Flux 0 or π in the Hubbard model on a chain with triangles, pentagons and four sites per cell

Spin-½ electrons move on an infinite one-dimensional lattice with sites A, B, C and D in each cell. Each cell's bonds, with the far end's cell offset in brackets, are of five types:
  α: A–C
  β: A–D
  γ: B–D, D–B(1)
  δ: C–D
  ζ: A–A(1)
Coordination numbers are 4 for A and D, and 2 for B and C.

  H = −Σ_bonds t T_ij + Σ_sites U d_i,

with T_ij = Σ_σ (c†_iσ c_jσ + h.c.), n_i = n_i↑ + n_i↓ and d_i = n_i↑ n_i↓. Here t = 1 and U = 4. In a second model t has the opposite sign on C–D, in every cell. Which has the lower ground-state energy per site e, at n = 1/4, 1/2, 1, 5/4 and 3/2 electrons per site?

Bounds are rounded outwards (lower ones down, upper ones up). Gaps come from the printed numbers.

Only the product of signs around a ring matters. The mean diagonal element of the k-th power of the matrix −t_ij sums closed walks of k steps. For k = 2 to 5 it is 3, −1.5, 17 and −20 in the first model, and 3, 1.5, 17 and 15 in the second, so rings of three sites tell them apart.

Lower bounds come from Anderson's argument. In a symmetry-averaged state equivalent terms have equal means, so one cell of H − μ Σ n_i has the same mean as any cluster operator h with the same total coefficient for each type of term. That mean is at least the lowest level of h over all particle numbers, or the sum of these if several clusters share h. In the second model the symmetries may change signs of c, so within a type a hopping on a reversed bond counts with a minus sign. The coefficients are optimized on the sites A0 B0 C0 D0 (I) and A0 C0 D0 A1 (II), and then on A0 A1 B1 C1 D1 A2 B2, there with T_ij and S_i·S_j allowed on further pairs (S_i the spin at i), in 1 s a point. Sites are named by position, so B1 is site B of cell 1. Upper bounds are from matrix-product states of bond dimension up to 56. The gap between the two is given relative to the energy that the upper bound gains over uncorrelated sites, filled at random so as to minimize just the on-site terms.

For the first model at n = 1, with sites numbered from 1 as listed, the coefficients on four sites, at μ = 1.59, round to
  h on I = −0.13 T_13 − 0.63 T_14 − 2 T_24 − 0.85 T_34 − 0.02 d_1 + 4 d_2 + 1.19 d_3 + 4 d_4 − 0.04 n_1 − 1.59 n_2 − 0.53 n_3 − 1.55 n_4.
  h on II = −0.87 T_12 − 0.37 T_13 − 0.15 T_23 − T_14 + 3.43 d_1 + 0.59 d_4 + 2.81 d_2 − 1.56 n_1 + 0.01 n_4 − 1.06 n_2 − 0.04 n_3.
With 0, 1, 2, … electrons the lowest levels are about 0.00, −3.75, −6.19, −6.619, −6.622, −6.626, −5.98, −2.82, 1.75 on I; 0.00, −2.55, −4.14, −4.340, −4.338, −4.331, −3.51, −1.42, 1.53 on II. The proved minima give e ≥ [−6.6265 − 4.3405 + 1.59 × 4]/4 ≥ −1.152. A separate certificate, not shown, has less rounded coefficients, and its own minima over all particle numbers give −1.150.

For the second, the coefficients on four sites, at μ = 2.41, round to
  h on I = −0.13 T_13 − 0.63 T_14 − 2 T_24 + 0.85 T_34 − 0.02 d_1 + 4 d_2 + 1.19 d_3 + 4 d_4 + 0.05 n_1 − 2.41 n_2 − 0.67 n_3 − 2.45 n_4.
  h on II = −0.87 T_12 − 0.37 T_13 + 0.15 T_23 − T_14 + 3.43 d_1 + 0.59 d_4 + 2.81 d_2 − 1.86 n_1 − 0.6 n_4 − 1.74 n_2 + 0.04 n_3.
The levels are about 0.00, −4.57, −7.73, −8.387, −8.393, −8.398, −7.97, −5.54, −1.79 on I; 0.00, −2.94, −5.02, −5.841, −5.848, −5.850, −5.65, −4.04, −1.49 on II. The proved minima give e ≥ [−8.3985 − 5.8502 + 2.41 × 4]/4 ≥ −1.153. A separate certificate with less rounded coefficients gives −1.150.

The table's other lower bounds, including all those on 7 sites, come from separate certificates that are not shown. Unless stated otherwise, what follows uses the better lower bound in each row.
n | model | lower bound, 4 sites | lower bound, 7 sites | upper bound | uncorrelated sites | gap
1/4 | first | −0.788 | −0.766 | −0.683 | 0 | 12%
1/4 | second | −0.671 | −0.636 | −0.553 | 0 | 15%
1/2 | first | −1.367 | −1.090 | −1.003 | 0 | 8.7%
1/2 | second | −1.109 | −1.006 | −0.859 | 0 | 17%
1 | first | −1.150 | −0.824 | −0.695 | 0 | 19%
1 | second | −1.150 | −0.813 | −0.685 | 0 | 19%
5/4 | first | −0.375 | −0.067 | 0.055 | 1.000 | 13%
5/4 | second | −0.393 | −0.121 | −0.025 | 1.000 | 9.4%
3/2 | first | 0.891 | 0.999 | 1.144 | 2.000 | 17%
3/2 | second | 0.633 | 0.851 | 0.919 | 2.000 | 6.3%

The second energy minus the first lies, at
  n = 1/4: between −0.636 + 0.683 = 0.047 and −0.553 + 0.766 = 0.213, so the first model is lower.
  n = 1/2: between −1.006 + 1.003 = −0.003 and −0.859 + 1.090 = 0.231, so these bounds do not decide. The trial energies differ by 0.144.
  n = 1: between −0.813 + 0.695 = −0.118 and −0.685 + 0.824 = 0.139, so these bounds do not decide. The trial energies differ by 0.01.
  n = 5/4: between −0.121 − 0.055 = −0.176 and −0.025 + 0.067 = 0.042, so these bounds do not decide. The trial energies differ by −0.08.
  n = 3/2: between 0.851 − 1.144 = −0.293 and 0.919 − 0.999 = −0.08, so the second model is lower.
The 4-site bounds already decide n = 1/4. By continuity the two energies cross between n = 1/4 and 3/2.